Ten quantum particles joined as a zigzag strip of eight triangles: bounds from springs

Ten distinguishable particles of mass 1 move in the two-dimensional continuum at zero total momentum. They are bonded along 1–2, 1–3, 2–3, 2–4, 3–4, 3–5, 4–5, 4–6, 5–6, 5–7, 6–7, 6–8, 7–8, 7–9, 8–9, 8–10, 9–10, and H = Σpᵢ²/2mᵢ + Σ_bonds v(r), with ħ = 1. Bound the ground-state energy E for v = ln r and v = r^(3/2).

Bounds are rounded outwards (lower ones down, upper ones up), and the constants in their formulas in the safe direction. Percentages come from the printed numbers.

If the kinetic energy is at least Σap², with each p conjugate to its bond, then E is at least the sum of the lowest levels e(a) of ap² + v. The naive split divides each particle's 1/2m equally among its bonds. Any springs kr²/2 on the bonds give a split that wastes nothing: if their ground state has ⟨r²⟩ = D on a bond, then a = kD²/2 and p = Σₗ⟨rₗ·r⟩pₗ/⟨r²⟩ (optimized Hall–Post). In the tables D, a and e are rounded down in turn, and sums count each bond of a row. For k = 1 the normal modes' z = ω² solve (z − 4)(z − 5)(z³ − 11z² + 36z − 34)(z⁴ − 14z³ + 65z² − 108z + 38) = 0, and are 0.473, 1.66, 2.85, 3.53, 4, 4.77, 5, 5.81, 5.91, so Σω = ΣD ≈ 16.80.
bonds | naive a | D | a
1–2, 9–10 | 1/4 + 1/6 = 5/12 | 1.098192 | 0.603012
1–3, 8–10 | 1/4 + 1/8 = 3/8 | 1.072416 | 0.575038
2–3, 8–9 | 1/6 + 1/8 = 7/24 | 0.961060 | 0.461818
2–4, 7–9 | 1/6 + 1/8 = 7/24 | 1.010213 | 0.510265
3–4, 7–8 | 1/8 + 1/8 = 1/4 | 0.924825 | 0.427650
3–5, 6–8 | 1/8 + 1/8 = 1/4 | 0.977557 | 0.477808
4–5, 6–7 | 1/8 + 1/8 = 1/4 | 0.922414 | 0.425423
4–6, 5–7 | 1/8 + 1/8 = 1/4 | 0.974399 | 0.474726
5–6 | 1/8 + 1/8 = 1/4 | 0.921397 | 0.424486

For v = ln r, scaling gives e(a) ≥ 0.526508 + (ln a)/2. The best springs obey k ∝ 1/D, solved by iteration (0.1 s) and rounded.
bond | naive e | e at k = 1 | tuned k | D | a | e
1–2 (×2) | 0.0887 | 0.27359 | 0.75 | 1.24136 | 0.57786 | 0.25229
1–3 (×2) | 0.0360 | 0.24984 | 0.78 | 1.19923 | 0.56087 | 0.23737
2–3 (×2) | −0.0896 | 0.14021 | 0.91 | 1.02625 | 0.47920 | 0.15868
2–4 (×2) | −0.0896 | 0.19009 | 0.87 | 1.07158 | 0.49950 | 0.17943
3–4 (×2) | −0.1667 | 0.10178 | 0.98 | 0.95386 | 0.44582 | 0.12258
3–5 (×2) | −0.1667 | 0.15723 | 0.93 | 1.00818 | 0.47263 | 0.15178
4–5 (×2) | −0.1667 | 0.09917 | 1 | 0.93710 | 0.43907 | 0.11495
4–6 (×2) | −0.1667 | 0.15399 | 0.94 | 0.99674 | 0.46694 | 0.14573
5–6 | −0.1667 | 0.09806 | 1 | 0.93322 | 0.43544 | 0.11080
Summing over bonds gives E ≥ −1.6093 (naive), 2.82986 (k = 1) and 2.83642 (tuned k). Parabolas α + 1.14 kr²/2 that touch v lie above it, so envelope theory gives Σα + Σω ≤ −8.6893 + 15.8914 × √1.14, and E ≤ 8.2781. A Gaussian with variances sD has ⟨H⟩ ≤ 3.9729/s + 8.5 ln s + 1.3366, so E ≤ 3.3718 at s = 0.467. Write it as exp(−ρ²/4s). Any function of this hyperradius ρ sees at most −0.88287∇² + 17 ln ρ − 22.750 in 18 dimensions, the operator that reproduces those terms, so E ≤ 3.2941.
Thus 2.83642 ≤ E ≤ 3.2941. Relative to ⟨T⟩ = 8.5, the three splits fall short by 58%, 5.5% and 5.4%, and the envelope misses by 59%. Tuning the springs closes 1% of the gap left at k = 1.

For v = r^(3/2), scaling gives e(a) ≥ 1.88446 a^(3/7). The best springs obey k ∝ 1/D^(1/4), solved by iteration (0.1 s) and rounded.
bond | naive e | e at k = 1 | tuned k | D | a | e
1–2 (×2) | 1.294 | 1.517193 | 0.95 | 1.121510 | 0.597447 | 1.511176
1–3 (×2) | 1.237 | 1.486619 | 0.96 | 1.092492 | 0.572898 | 1.484245
2–3 (×2) | 1.111 | 1.353283 | 0.99 | 0.970511 | 0.466236 | 1.358816
2–4 (×2) | 1.111 | 1.412396 | 0.98 | 1.019001 | 0.508797 | 1.410653
3–4 (×2) | 1.040 | 1.309429 | 1 | 0.929112 | 0.431624 | 1.314630
3–5 (×2) | 1.040 | 1.373169 | 0.98 | 0.984236 | 0.474673 | 1.369300
4–5 (×2) | 1.040 | 1.306502 | 1 | 0.925141 | 0.427942 | 1.309812
4–6 (×2) | 1.040 | 1.369366 | 0.99 | 0.978170 | 0.473624 | 1.368003
5–6 | 1.040 | 1.305268 | 1 | 0.923749 | 0.426656 | 1.308123
Summing over bonds gives E ≥ 18.866 (naive), 23.561182 (k = 1) and 23.561393 (tuned k). Parabolas α + 1.62 kr²/2 that touch v lie above it, so envelope theory gives Σα + Σω ≤ 3.566 + 16.646 × √1.62, and E ≤ 24.753. A Gaussian with variances sD has ⟨H⟩ ≤ 4.16137/s + 26.2238 s^(3/4), so E ≤ 23.586 at s = 0.412. Functions of its hyperradius see at most −0.924749∇² + 3.03195 ρ^(3/2) in 18 dimensions, so E ≤ 23.582.
Thus 23.561393 ≤ E ≤ 23.582. Relative to the best upper bound, the three splits fall short by 20%, 0.088% and 0.087%, and the envelope misses by 5.0%. Tuning the springs closes 1% of the gap left at k = 1.